Concavity in a coupling for the Bose–Hubbard model on the complete bipartite graph of 2 + 3 sites

The bonds ⟨ij⟩ are 1–3, 1–4, 1–5, 2–3, 2–4, 2–5. N bosons have H = −Σ t(bᵢ†bⱼ + bⱼ†bᵢ) + Σ U nᵢ(nᵢ − 1)/2. Bound the lowest eigenvalue E(U) over the whole range given, and at its midpoint the ground-state mean O of dH/dU, which is Σ nᵢ(nᵢ − 1)/2.
  (a) N = 3; t = 1; −3 ≤ U ≤ −1
  (b) N = 3; t = 1; 1 ≤ U ≤ 5
  (c) N = 3; t = 1; 0 ≤ U ≤ 4

Bounds are rounded outwards (lower ones down, upper ones up). Percentages come from the rounded numbers as printed.

(a) Use the symmetric wavefunction ψ of the N positions, labelled by the sites' occupations. A hop from a site with n bosons then carries a factor n. No off-diagonal element is positive, so by Perron–Frobenius some ground state is nonnegative and has every symmetry. Up to the site permutations (3 4 5), (1 2) and (3 4), the amplitudes (with their weights) are ψ₁ on 30000 (2), ψ₂ on 21000 (6), ψ₃ on 20100 (18), ψ₄ on 11100 (18), ψ₅ on 10200 (18), ψ₆ on 10110 (36), ψ₇ on 00300 (3), ψ₈ on 00210 (18), ψ₉ on 00111 (6). The weight w counts the configurations that share an amplitude, times N!/Π nᵢ!. H is symmetric for the squared norm Σ wψ², and ⟨H⟩ = Σ wψ(Hψ)/Σ wψ². On the amplitudes, H acts as
  (Hψ)₁ = 3Uψ₁ − 9ψ₃
  (Hψ)₂ = Uψ₂ − 3ψ₃ − 6ψ₄
  (Hψ)₃ = −ψ₁ − ψ₂ + Uψ₃ − 2ψ₅ − 4ψ₆
  (Hψ)₄ = −2ψ₂ − 2ψ₅ − 4ψ₆
  (Hψ)₅ = −2ψ₃ − 2ψ₄ + Uψ₅ − ψ₇ − 2ψ₈
  (Hψ)₆ = −2ψ₃ − 2ψ₄ − 2ψ₈ − ψ₉
  (Hψ)₇ = −6ψ₅ + 3Uψ₇
  (Hψ)₈ = −2ψ₅ − 4ψ₆ + Uψ₈
  (Hψ)₉ = −6ψ₆

For any positive ψ, the lowest level is a weighted average of the entry-by-entry ratios Hψ/ψ, as the overlap of ψ with that nonnegative ground state shows. So the least ratio is a lower bound (Barta). Barta's bound at the two ends:
  at U = −3, ψ = (48, 8, 11, 5, 8, 4, 24, 4, 3) gives Hψ = (−531, −87, −121, −48, −88, −43, −264, −44, −24) and E ≥ −177/16 ≥ −11.07
  at U = −1, ψ = (56, 36, 32, 26, 26, 21, 31, 19, 16) gives Hψ = (−456, −288, −260, −208, −211, −170, −249, −155, −126) and E ≥ −155/19 ≥ −8.16
A minimum of linear functions is concave, so in between E lies above the chord through these bounds: E ≥ −6.705 + 1.455U.

The trial state (11, 3, 4, 2, 3, 2, 6, 2, 1) gives
  E ≤ [−792 − 432 − 2016 − 720 − 1188 − 1224 − 324 − 504 − 72 + (726 + 54 + 288 + 162 + 324 + 72)U]/(242 + 54 + 288 + 72 + 162 + 144 + 108 + 72 + 6) = (−7272 + 1626U)/1148,
so −9.615 ≤ E(−2) ≤ −9.16. The midpoint's ground state is a trial state at both ends, so E(midpoint ± s) ≤ E(midpoint) ± sO. Thus (−8.16 + 9.16) ≤ O ≤ (−9.16 + 11.07), or 1.000 ≤ O ≤ 1.910. Numerically (uncertified) E(−2) ≈ −9.191 and O ≈ 1.396, so the range is 65% of |O|.

(b) Now
  (Hψ)₁ = 3Uψ₁ − 9ψ₃
  (Hψ)₂ = Uψ₂ − 3ψ₃ − 6ψ₄
  (Hψ)₃ = −ψ₁ − ψ₂ + Uψ₃ − 2ψ₅ − 4ψ₆
  (Hψ)₄ = −2ψ₂ − 2ψ₅ − 4ψ₆
  (Hψ)₅ = −2ψ₃ − 2ψ₄ + Uψ₅ − ψ₇ − 2ψ₈
  (Hψ)₆ = −2ψ₃ − 2ψ₄ − 2ψ₈ − ψ₉
  (Hψ)₇ = −6ψ₅ + 3Uψ₇
  (Hψ)₈ = −2ψ₅ − 4ψ₆ + Uψ₈
  (Hψ)₉ = −6ψ₆

Barta's bound at the two ends:
  at U = 1, ψ = (39, 55, 42, 50, 34, 41, 21, 30, 36) gives Hψ = (−261, −371, −284, −342, −231, −280, −141, −202, −246) and E ≥ −6.84
  at U = 5, ψ = (13, 41, 28, 58, 22, 49, 7, 23, 53) gives Hψ = (−57, −227, −154, −322, −115, −271, −27, −125, −294) and E ≥ −161/29 ≥ −5.56
The chord gives E ≥ −7.16 + 0.32U.

The trial state (5, 13, 9, 15, 7, 12, 3, 7, 12) gives
  E ≤ [−810 − 9126 − 12960 − 23760 − 8190 − 31968 − 378 − 7812 − 5184 + (150 + 1014 + 1458 + 882 + 81 + 882)U]/(50 + 1014 + 1458 + 4050 + 882 + 5184 + 27 + 882 + 864) = (−100188 + 4467U)/14411,
so −6.200 ≤ E(3) ≤ −6.02. The ends then give (−5.56 + 6.02)/2 ≤ O ≤ (−6.02 + 6.84)/2, or 0.230 ≤ O ≤ 0.410. Numerically E(3) ≈ −6.025 and O ≈ 0.310, so the range is 58% of |O|.

(c) Now
  (Hψ)₁ = 3Uψ₁ − 9ψ₃
  (Hψ)₂ = Uψ₂ − 3ψ₃ − 6ψ₄
  (Hψ)₃ = −ψ₁ − ψ₂ + Uψ₃ − 2ψ₅ − 4ψ₆
  (Hψ)₄ = −2ψ₂ − 2ψ₅ − 4ψ₆
  (Hψ)₅ = −2ψ₃ − 2ψ₄ + Uψ₅ − ψ₇ − 2ψ₈
  (Hψ)₆ = −2ψ₃ − 2ψ₄ − 2ψ₈ − ψ₉
  (Hψ)₇ = −6ψ₅ + 3Uψ₇
  (Hψ)₈ = −2ψ₅ − 4ψ₆ + Uψ₈
  (Hψ)₉ = −6ψ₆

Barta's bound at the two ends:
  at U = 0, ψ = (33, 33, 27, 27, 22, 22, 18, 18, 18) gives Hψ = (−243, −243, −198, −198, −162, −162, −132, −132, −132) and E ≥ −81/11 ≥ −7.37
  at U = 4, ψ = (16, 43, 30, 55, 24, 46, 9, 24, 48) gives Hψ = (−78, −248, −171, −318, −131, −266, −36, −136, −276) and E ≥ −133/23 ≥ −5.79
The chord gives E ≥ −7.37 + 0.395U.

The trial state (7, 14, 10, 14, 8, 12, 4, 8, 11) gives
  E ≤ [−1260 − 9576 − 15300 − 23184 − 9792 − 32400 − 576 − 9216 − 4752 + (294 + 1176 + 1800 + 1152 + 144 + 1152)U]/(98 + 1176 + 1800 + 3528 + 1152 + 5184 + 48 + 1152 + 726) = (−106056 + 5718U)/14864,
so −6.580 ≤ E(2) ≤ −6.36. The ends then give (−5.79 + 6.36)/2 ≤ O ≤ (−6.36 + 7.37)/2, or 0.285 ≤ O ≤ 0.505. Numerically E(2) ≈ −6.370 and O ≈ 0.384, so the range is 57% of |O|.